Staging in an intercalation compound, with V₃, V₄, V₅, V₆, W and μ

Each gallery of an infinite layered host is empty or full, n = 0 or 1, and full galleries must be at least 3 apart. The energy is the sum over i of w = V₃nᵢ₋₃nᵢ + V₄nᵢ₋₄nᵢ + V₅nᵢ₋₅nᵢ + V₆nᵢ₋₆nᵢ + Wnᵢ₋₆nᵢ₋₃nᵢ − μnᵢ. Bound the least energy per gallery, E₀, over all sequences, for (V₃, V₄, V₅, V₆, W, μ) = (−2, 3, 2, 2, 2, 4), (2, 1, −1, −2, 1, 4) and (2, 1, 1, 2, 2, 5).

A sequence is a walk v → v′ on 13 states, the last six symbols, and w(x) is the cost of appending x, with × if that is forbidden. For any function u, u(v′) − u(v) telescopes, so E₀ ≥ min [w + u(v′) − u(v)] over all steps. Any cycle's mean cost is an upper bound, and the best u reaches the minimum mean cycle.

For (−2, 3, 2, 2, 2, 4), no step is cheaper than appending 1 to 000100, so E₀ ≥ −2 − 4 = −6. Howard's policy iteration chooses one step p from each state, at first the cheapest. It keeps the best cycle, reroutes the states that miss it, and solves u(v) = w − (cycle mean) + u(v′) along p. The next round takes the steps of least w + u(v′). The table gives each round's p, after rerouting, and its u.

v | w(0) | w(1) | p₁ | u₁ | p₂ | u₂
000000 | 0 | −4 | 1 | −22/3 | 1 | −2
000001 | 0 | × | 0 | −4 | 0 | 1
000010 | 0 | × | 0 | −14/3 | 0 | 0
000100 | 0 | −6 | 1 | −16/3 | 1 | −1
001000 | 0 | −1 | 1 | −13/3 | 0 | 1
001001 | 0 | × | 0 | 0 | 0 | 4
010000 | 0 | −2 | 1 | −16/3 | 1 | 0
010001 | 0 | × | 0 | −4 | 0 | 1
010010 | 0 | × | 0 | −2/3 | 0 | 3
100000 | 0 | −2 | 1 | −16/3 | 0 | −1
100001 | 0 | × | 0 | −4 | 0 | 1
100010 | 0 | × | 0 | −14/3 | 0 | 0
100100 | 0 | −2 | 1 | −4/3 | 0 | 2

Gaps are relative to the full range of the energy per gallery, from the minimum to the maximum mean cycle, 1.
Round 1: repeating (001) gives E₀ ≤ −2/3. The worst step, 100100 → 001000, gives E₀ ≥ −13/3 + 4/3 = −3, a gap of 233%.
Round 2: repeating (01000010) gives E₀ ≤ −1. Take u = u₂. Then no excess Δ = w + u(v′) − u(v) + 1 is negative:

v | u | Δ(0) | Δ(1)
000000 | −2 | 1 | 0
000001 | 1 | 0 | ×
000010 | 0 | 0 | ×
000100 | −1 | 3 | 0
001000 | 1 | 0 | 0
001001 | 4 | 0 | ×
010000 | 0 | 0 | 0
010001 | 1 | 0 | ×
010010 | 3 | 0 | ×
100000 | −1 | 0 | 1
100001 | 1 | 0 | ×
100010 | 0 | 0 | ×
100100 | 2 | 0 | 1

Δ vanishes along 001001 → 010010 → 100100 → 001000 → 010001 → 100010 → 000100 → 001001, which repeats (0001001), with spacings 4 and 3, so E₀ = (V₃ + V₄ − 2μ)/7 = −1. Other cycles, such as (00001001) and (0000001001), have no excess either. In all, 15 steps on 13 states lie on such cycles. The largest eigenvalue of their adjacency matrix is the root 1.1428 of x⁹ − x⁸ + x⁷ − x⁶ + x⁵ − x⁴ + x³ − 2x² + x − 1, whose logarithm, 0.133, is the residual entropy per gallery. Now vary μ alone. As E₀ is concave, certificates at the crossings and limits (not shown) prove the whole table.

a ground state | E₀ | range
(0) | 0 | μ ≤ −1
(0000001001) | (−1 − μ)/5 | −1 ≤ μ ≤ 4
(0001001) | (1 − 2μ)/7 | 4 ≤ μ ≤ 11
(001) | (2 − μ)/3 | μ ≥ 11

For (2, 1, −1, −2, 1, 4), no step is cheaper than appending 1 to 100000, so E₀ ≥ −2 − 4 = −6.

v | w(0) | w(1) | p₁ | u₁ | p₂ | u₂
000000 | 0 | −4 | 1 | −2 | 1 | −2
000001 | 0 | × | 0 | 1 | 0 | 1
000010 | 0 | × | 0 | 0 | 0 | 0
000100 | 0 | −2 | 1 | −1 | 1 | −1
001000 | 0 | −3 | 1 | −1 | 0 | −2
001001 | 0 | × | 0 | 0 | 0 | 0
010000 | 0 | −5 | 1 | −3 | 1 | −3
010001 | 0 | × | 0 | 1 | 0 | 1
010010 | 0 | × | 0 | −1 | 0 | −1
100000 | 0 | −6 | 1 | −4 | 1 | −4
100001 | 0 | × | 0 | 1 | 0 | 1
100010 | 0 | × | 0 | 0 | 0 | 0
100100 | 0 | −3 | 1 | −2 | 1 | −2

Gaps are relative to the full range, 1.
Round 1: repeating (001) gives E₀ ≤ −1. The worst step, 001000 → 010000, gives E₀ ≥ −3 + 1 = −2, a gap of 100%.
Round 2: repeating (001) gives E₀ ≤ −1. Take u = u₂. Then no excess Δ = w + u(v′) − u(v) + 1 is negative:

v | u | Δ(0) | Δ(1)
000000 | −2 | 1 | 0
000001 | 1 | 0 | ×
000010 | 0 | 0 | ×
000100 | −1 | 0 | 0
001000 | −2 | 0 | 1
001001 | 0 | 0 | ×
010000 | −3 | 0 | 0
010001 | 1 | 0 | ×
010010 | −1 | 0 | ×
100000 | −4 | 3 | 0
100001 | 1 | 0 | ×
100010 | 0 | 0 | ×
100100 | −2 | 1 | 0

Δ vanishes along 001001 → 010010 → 100100 → 001001, which repeats (001), which is stage 3, so E₀ = (V₃ + V₆ + W − μ)/3 = −1. Other cycles, such as (00001) and (000001), have no excess either. In all, 11 steps on 10 states lie on such cycles. The largest eigenvalue of their adjacency matrix is the root 1.1347 of x⁶ − x − 1, whose logarithm, 0.126, is the residual entropy per gallery. Now vary μ alone.

a ground state | E₀ | range
(0) | 0 | μ ≤ −2
(000001) | (−2 − μ)/6 | −2 ≤ μ ≤ 4
(001) | (1 − μ)/3 | μ ≥ 4

For (2, 1, 1, 2, 2, 5), no step is cheaper than appending 1 to 000000, so E₀ ≥ −5.

v | w(0) | w(1) | p₁ | u₁ | p₂ | u₂
000000 | 0 | −5 | 1 | −2 | 1 | −2
000001 | 0 | × | 0 | 2 | 0 | 2
000010 | 0 | × | 0 | 1 | 0 | 1
000100 | 0 | −3 | 1 | 0 | 1 | 0
001000 | 0 | −4 | 1 | −1 | 1 | −1
001001 | 0 | × | 0 | 2 | 0 | 2
010000 | 0 | −4 | 1 | −1 | 1 | −1
010001 | 0 | × | 0 | 2 | 0 | 2
010010 | 0 | × | 0 | 1 | 0 | 1
100000 | 0 | −3 | 1 | 0 | 0 | −1
100001 | 0 | × | 0 | 2 | 0 | 2
100010 | 0 | × | 0 | 1 | 0 | 1
100100 | 0 | 1 | 0 | 0 | 0 | 0

Gaps are relative to the full range, 4/3.
Round 1: repeating (1000100) gives E₀ ≤ −1. The worst step, 100000 → 000000, gives E₀ ≥ −2, a gap of 75%.
Round 2: repeating (1000100) gives E₀ ≤ −1. Take u = u₂. Then no excess Δ = w + u(v′) − u(v) + 1 is negative:

v | u | Δ(0) | Δ(1)
000000 | −2 | 1 | 0
000001 | 2 | 0 | ×
000010 | 1 | 0 | ×
000100 | 0 | 0 | 0
001000 | −1 | 1 | 0
001001 | 2 | 0 | ×
010000 | −1 | 1 | 0
010001 | 2 | 0 | ×
010010 | 1 | 0 | ×
100000 | −1 | 0 | 1
100001 | 2 | 0 | ×
100010 | 1 | 0 | ×
100100 | 0 | 0 | 4

Δ vanishes along 010001 → 100010 → 000100 → 001000 → 010001, which repeats (0001), which is stage 4, so E₀ = (V₄ − μ)/4 = −1. Other cycles, such as (0001001), have no excess either. In all, 8 steps on 7 states lie on such cycles. The largest eigenvalue of their adjacency matrix is the root 1.1382 of x⁷ − x³ − 1, whose logarithm, 0.129, is the residual entropy per gallery. Now vary μ alone.

a ground state | E₀ | range
(0) | 0 | μ ≤ 0
(0000001) | −μ/7 | 0 ≤ μ ≤ 7/3
(0001) | (1 − μ)/4 | 7/3 ≤ μ ≤ 5
(0001001) | (3 − 2μ)/7 | 5 ≤ μ ≤ 33
(001) | (6 − μ)/3 | μ ≥ 33